How much charge puts AlN¹⁹⁺'s 1sσ level at −1250/9?

An electron in ℝ³ has H = −½Δ − λ(13/r_A + 7/r_B) in atomic units, with A and B fixed 0.12 apart. 1sσ is the lowest level with axial angular momentum 0. We enclose the coupling λ at which its energy is −1250/9.

Bounds are rounded outwards (lower ones down, upper ones up), and the denominator ⟨P·WP⟩ is rounded down. Gaps come from the printed bounds.

Put ξ = (r_A+r_B)/0.12, η = (r_B−r_A)/0.12 and ψ = e^(−ξ)P(ξ,η). Times 2r_Ar_B, the equation becomes LP = λWP, with W = 2.4ξ + 0.72η ≥ 1.68 and
LP = −(ξ²−1)(P_ξξ − 2P_ξ) − 2ξ(P_ξ − P) − (1−η²)(P_ηη − P) + 2ηP_η.
L is symmetric for the weight e^(−2ξ), under which ξ and η are independent, with ⟨ξ⟩ = 3/2, ⟨ξ²⟩ = 5/2, ⟨ξ³⟩ = 19/4, ⟨ξ⁴⟩ = 21/2, ⟨η²⟩ = 1/3, ⟨η⁴⟩ = 1/5, ⟨η⁶⟩ = 1/7 and ⟨η⁸⟩ = 1/9.

λ is the lowest eigenvalue of this problem, and Temple's bound needs a floor ρ under the second. The values of 1/λ are the eigenvalues of the attraction relative to −½Δ + 1250/9. For one charge Z they are (3/50)Z times 1 (once), 1/2, 1/3, …, from hydrogen's levels at m = 0. By Weyl's inequality, the sum's second is at most A's second plus B's first. So 1/λ₂ ≤ (39/50)(1/2) + (21/50)(1), and ρ = 100/81 will do. Adding the two top ones already gives λ ≥ 5/6.

L acts as
L(1) = 1 + 2ξ − η²,
L(η) = 3η + 2ξη − η³,
L(η²) = −2 + 7η² + 2ξη² − η⁴,
L(ξ) = −2 − ξ + 4ξ² − ξη²,
so P = 12 + ξ + 5η + 3η² has LP = 4 + 23ξ + 15η + 4ξ² + 10ξη + 9η² + 5ξη² − 5η³ − 3η⁴ and WP = 28.8ξ + 8.64η + 2.4ξ² + 12.72ξη + 3.6η² + 7.2ξη² + 2.16η³.
Then ⟨P·LP⟩/⟨P·WP⟩ ≈ 833.181/845.400, the mean, is between 0.9855 and 0.9856, so λ ≤ 0.9856. The residual f = LP − 0.99WP is
4 − 5.512ξ + 6.4464η + 1.624ξ² − 2.5928ξη + 5.436η² − 2.128ξη² − 7.1384η³ − 3η⁴.
Averaged over η, f² is about 30.671 − 69.674ξ + 58.277ξ² − 20.207ξ³ + 2.6374ξ⁴, and its exact coefficients give ⟨f²⟩ ≤ 3.57. The variance is at most ⟨f²/W⟩/⟨P·WP⟩, and W ≥ 1.68 puts that under 3.57/(1.68×845.400) ≤ 0.00252. Temple's bound, mean − variance/(ρ − mean), is λ ≥ 0.9855 − 0.00252/(100/81 − 0.9856) ≥ 0.975.

Goerisch's device recovers what W ≥ 1.68 wastes: for any polynomial w, ⟨f²/W⟩ ≤ 2⟨fw⟩ − ⟨Ww²⟩ + ⟨(f−Ww)²⟩/1.68. From 2.13 at w = 0, the best w of degrees (0,1) in ξ and η gives 1.55 (λ ≥ 0.9781), (1,2) gives 1.31 (λ ≥ 0.9792), (1,4) gives 0.972 (λ ≥ 0.9808), (2,6) gives 0.832 (λ ≥ 0.9815) and (4,8) gives 0.797 (λ ≥ 0.9817).

At w = 0, dropping any term but the 12 from 12 + ξ + 5η + 3η² leaves [0.86, 1.02] without 5η, [0.898, 0.992] without 3η² and [0.958, 0.987] without ξ.

Lehmann's method maximizes Temple's bound over all P of given degrees in ξ and η, still with ρ = 100/81. The small w has the same degrees as P, and the large w, which the gap refers to, one more in ξ and two more in η. Each row raises whichever degree turns out to help more.
degrees | λ ≥ (small w) | λ ≥ (large w) | λ ≤ | gap/λ | time
(0,0) | 0.793 | 0.901 | 1.019 | 12% | 1 ms
(0,1) | 0.889 | 0.938 | 0.993 | 5.6% | 2 ms
(0,2) | 0.964 | 0.975 | 0.987 | 1.2% | 3 ms
(1,2) | 0.9800 | 0.9822 | 0.9849 | 0.27% | 7 ms
(1,3) | 0.98330 | 0.98399 | 0.98474 | 0.076% | 10 ms
(2,3) | 0.98432 | 0.98449 | 0.98469 | 0.020% | 20 ms
(2,4) | 0.984520 | 0.984595 | 0.984678 | 0.0084% | 30 ms
(3,4) | 0.984645 | 0.984659 | 0.984674 | 0.0015% | 60 ms
(4,4) | 0.9846658 | 0.9846693 | 0.9846735 | 0.00043% | 0.1 s

By scaling, charges 13 and 7 at the distance 0.12λ have the energy (−1250/9)/λ². By the virial theorem, distance times energy falls as they part, so AlN¹⁹⁺ at 0.12 has 1sσ below (−1250/9)/0.984674 ≤ −141.0.